Sturmian bounds for H₅⁴⁺ as a square pyramid

Nuclei 1–4 (charge 1) are at height z = 0, 2.8 from the z axis, at azimuths 0°, 90°, 180° and 270°; nucleus 5 (charge 1) is at (0,0,4.8). They are held fixed. An electron in ℝ³, at distances r₁, …, r₅ from them, has H = −½Δ − 1/r₁ − … − 1/r₅ in atomic units. We enclose its ground energy E.

Bounds are rounded outwards (lower ones down, upper ones up), and the ratios Mv/v up for E's lower bound and down for its upper one. Gaps and percentages of −E come from the printed bounds.

The point group C₄v makes the sites within {1–4} equivalent. The table gives the distances Rᵢⱼ, the potential of the other charges Zⱼ, and ⟨H⟩ (rounded up) in each nucleus's own 1s orbital. Distances, overlaps and matrices are shown rounded, but used unrounded.
site | to 1 | to 2 | to 3 | to 4 | to 5 | Σ Zⱼ/Rᵢⱼ | 1s energy
1 | 0 | 3.96 | 5.6 | 3.96 | 5.56 | 0.864 | −1.36
5 | 5.56 | 5.56 | 5.56 | 5.56 | 0 | 0.720 | −1.21
Site 1 gives E ≤ −1.36, and merging all 5 units of charge gives E ≥ −12.5.

In the inner product of −½Δ + k²/2, k/rᵢ = Σₙ Pᵢₙ/n, where Pᵢₙ projects on the n² Sturmians of shell n about site i (hydrogen orbitals, all with exponent k). So H ≥ −k²/2 exactly when K = Σ ZᵢPᵢₙ/n is at most k (Birman–Schwinger). Past shell N, replacing 1/n by 1/(N+1) raises K and gives a lower bound on E, while replacing it by 0 gives an upper bound. As Σₙ Pᵢₙ = 1, either leaves a finite matrix.

For N = 1, K ≤ 2.5 + ½Σ ZᵢPᵢ₁, and that sum's nonzero eigenvalues are those of Mᵢⱼ = S(Rᵢⱼ)Zⱼ, with the overlap S(R) = (1+kR)e^(−kR). For a positive v, the top one lies between the least and greatest (Mv)ᵢ/vᵢ (Collatz–Wielandt). At k = 3.05, S(3.96) = 7.4×10⁻⁵ and the rest are under 0.0005. With v = 1 the greatest ratio is 1.001. So K ≤ 2.5 + 1.001/2 ≤ 3.05, and E ≥ −4.65125.
For the upper bound, K ≥ Σ ZᵢPᵢ₁. At k = 1.12, S(3.96) = 0.064, S(5.56) = 0.014 and S(5.6) = 0.014. With v = 1 on {1–4} alone the least ratio is 1.142. So K reaches 1.142 ≥ 1.12, and E ≤ −0.6272.

More shells, with k tuned, give these bounds in interval arithmetic. Only functions invariant under C₄v are needed, as the ground state is positive.
N | functions | tail 5/(N+1) | lower | upper | gap/(−E) | time
1 | 2 | 5/2 | −4.51 | −0.64 | 259% | 20 ms
2 | 7 | 5/3 | −2.73 | −0.80 | 129% | 20 ms
3 | 16 | 5/4 | −2.02 | −1.06 | 64% | 20 ms
4 | 30 | 1 | −1.70 | −1.27 | 29% | 30 ms
6 | 80 | 5/7 | −1.537 | −1.447 | 6.0% | 40 ms
8 | 166 | 5/9 | −1.510 | −1.471 | 2.6% | 80 ms
12 | 488 | 5/13 | −1.499 | −1.487 | 0.80% | 0.3 s
16 | 1076 | 5/17 | −1.4964 | −1.4910 | 0.36% | 1.9 s
19 | 1740 | 1/4 | −1.4956 | −1.4921 | 0.23% | 5.5 s
From N = 12 to 19 the gap falls like N^−2.7. The upper bound passes site 1's −1.36 by N = 6. An uncertified Ritz calculation in 251 Gaussians gives −1.4942.

A cut only misprices the weight beyond it. Here, uncertified, are the N = 19 trial state's weights ⟨Pᵢₙ⟩ in percent, the Gaussians' ⟨1/rᵢ⟩ = −∂E/∂Zᵢ, and the same derivative of the N = 2 lower bound.
site | n=1 | 2 | 3 | 4 | 5 | 6 | 7 | n>7 | ⟨1/rᵢ⟩ | at N=2
1 | 15.5 | 12.8 | 16.9 | 21.5 | 16.6 | 6.2 | 2.7 | 7.8 | 0.407 | 1.16
5 | 0.5 | 1.2 | 4.8 | 15.9 | 30.0 | 26.0 | 6.7 | 14.9 | 0.204 | 0.776
So ⟨−½Δ⟩ ≈ −1.494 + 4×0.407 + 0.204 ≈ 0.34. Cutting only some sites from 12 shells to 2 drops the lower bound from −1.499 to −2.723 for {1–4} (82% of −E) and −1.693 for {5} (13%).

Taking one nucleus away, with the others fixed, releases its repulsion less the rise in E:
removed | N | new E | repulsion lost | net energy released
1 | 11 | [−1.245, −1.230] | [0.8636, 0.8637] | [0.598, 0.617]
5 | 16 | [−1.3010, −1.2965] | [0.7198, 0.7199] | [0.5207, 0.5288]
Losing nucleus 1 provably releases most among these.